Consistent marginals for the spin-1 compass–Heisenberg comb with a field along x

Each cell n ∈ ℤ has spins aₙ and bₙ of length 1 (ħ = 1), and

H = Σₙ [aₙ·aₙ₊₁ + 0.5 (aˣₙaˣₙ₊₁ + aₙ·bₙ + aᶻₙbᶻₙ) − aˣₙ − bˣₙ].

Bound the ground-state energy per cell, e, by requiring a cluster's density matrix to look translation invariant.

Gaps and percentages come from the printed, rounded numbers, unless stated otherwise.

On the consecutive sites a₁, b₁, a₂, b₂, a₃ (written a₁…a₃), sharing each term equally among its copies gives

K = (1/2) (a₁·a₂ + a₂·a₃) + (1/4) (aˣ₁aˣ₂ + aˣ₂aˣ₃ + a₁·b₁ + a₂·b₂ + aᶻ₁bᶻ₁ + aᶻ₂bᶻ₂) − (1/3) (aˣ₁ + aˣ₂ + aˣ₃) − (1/2) (bˣ₁ + bˣ₂),

whose translates add up to H. The lowest of the 243 levels of K is −3.2655. So e ≥ −3.266 (bounds are verified and rounded outwards). Averaged over translations, the true state has the same reduced density matrix (marginal) on a₁b₁a₂ and a₂b₂a₃, and minimizing ⟨K⟩ under that condition raises the bound to −3.004. To see what matters, each row below requires one more operator to have the same mean on all its copies in the cluster. Each was picked for its gain and simplicity, from up to 13 tried at that step. Any last rows that gained almost nothing are left out.

operator | copies' means in the previous optimal density matrix | e ≥ | part of the full gain so far | lost if only this row is dropped (from unrounded values)
aˣₙ | 0.80, −0.69, 0.88 | −3.069 | 75% | 80%
(aᶻₙ)² | 0.79, 0.70, 0.76 | −3.053 | 81% | 2%
(bˣₙ)²(aˣₙ₊₁)² | 0.43, 0.63 | −3.037 | 87% | 5%
bᶻₙaᶻₙ₊₁ | 0.30, 0.41 | −3.031 | 90% | 7%
aᶻₙbᶻₙ | −0.44, −0.34 | −3.020 | 94% | 5%
bʸₙaʸₙ₊₁ | 0.060, 0.126 | −3.018 | 95% | 1%

The multipliers of these conditions add terms that cancel between translates. Rounded, they give the certificate

K′ = 0.5 a₁·a₂ + 0.5 a₂·a₃ + 0.25 aˣ₁aˣ₂ + 0.25 aˣ₂aˣ₃ + 0.25 a₁·b₁ + 0.25 a₂·b₂ + 0.04 aᶻ₁bᶻ₁ + 0.46 aᶻ₂bᶻ₂ − 0.34 aˣ₁ − 0.52 aˣ₂ − 0.14 aˣ₃ − 0.5 bˣ₁ − 0.5 bˣ₂ + 0.14 (aᶻ₁)² − 0.18 (aᶻ₂)² + 0.04 (aᶻ₃)² − 0.26 (bˣ₁)²(aˣ₂)² + 0.26 (bˣ₂)²(aˣ₃)² − 0.22 bᶻ₁aᶻ₂ + 0.22 bᶻ₂aᶻ₃ − 0.06 bʸ₁aʸ₂ + 0.06 bʸ₂aʸ₃.

The lowest of the 243 levels of K′ is −3.0219. So e ≥ −3.022. The last row's −3.018 uses the multipliers before rounding, and the full −3.004 uses all the conditions, in separate certificates.

Matrix-product states of bond dimension χ give e ≤ −2.844 (χ = 2), −2.879 (χ = 4) and −2.890 (χ = 8 to 32). The best product state found has −2.514, so the correlation energy is about 0.376. The table's three lower bounds impose no condition, equal means for the terms of H, and equal marginals. The gap from the third to −2.890 is given relative to the correlation energy.

best cluster tried of each length | states | no condition | terms of H | marginals | gap | time
a₁b₁a₂ | 27 | −3.770 | −3.552 | −3.551 | 176% | 0.3 s
a₁…b₂ | 81 | −3.483 | −3.483 | −3.483 | 158% | 0.04 s
a₁…a₃ | 243 | −3.266 | −3.053 | −3.004 | 30% | 1 s

Hence −3.004 ≤ e ≤ −2.890. The lower bound comes from the marginals on a₁…a₃, by a separate certificate that is not printed. On a₁…a₃, operators outside H close 30% of the gap left at −3.053.

uncertified mean (a selection) | optimum on 5 spins | trial state
aₙ·aₙ₊₁ | −1.403 | −1.308
aˣₙaˣₙ₊₁ | −0.554 | −0.409
aₙ·bₙ | −0.462 | −0.631
aᶻₙbᶻₙ | −0.345 | −0.461
aˣₙ | 0.050 | 0.056
bˣₙ | 0.870 | 0.776
(aᶻₙ)² | 0.711 | 0.769
(bˣₙ)²(aˣₙ₊₁)² | 0.659 | 0.539

The optimum has entropy 1.29 bits on a₁…a₃ but 1.89 on a₁b₁a₂, a drop that no translation-invariant state can have.

With coefficient g on O = aˣₙ + bˣₙ, equal marginals within a₁…a₃ and freshly optimized trial states with χ ≤ 16 give:

g | e ≥ | e ≤ | product state | gap | ⟨O⟩ at the optimum | in the trial state
−0.25 | −2.534 | −2.460 | −2.073 | 19% | 0.198 | 0.254
−0.5 | −2.631 | −2.554 | −2.166 | 20% | 0.490 | 0.487
−1 | −3.004 | −2.890 | −2.514 | 30% | 0.920 | 0.832
−1.5 | −3.484 | −3.360 | −3.000 | 34% | 0.989 | 0.991
−2 | −3.992 | −3.867 | −3.500 | 34% | 1.047 | 1.069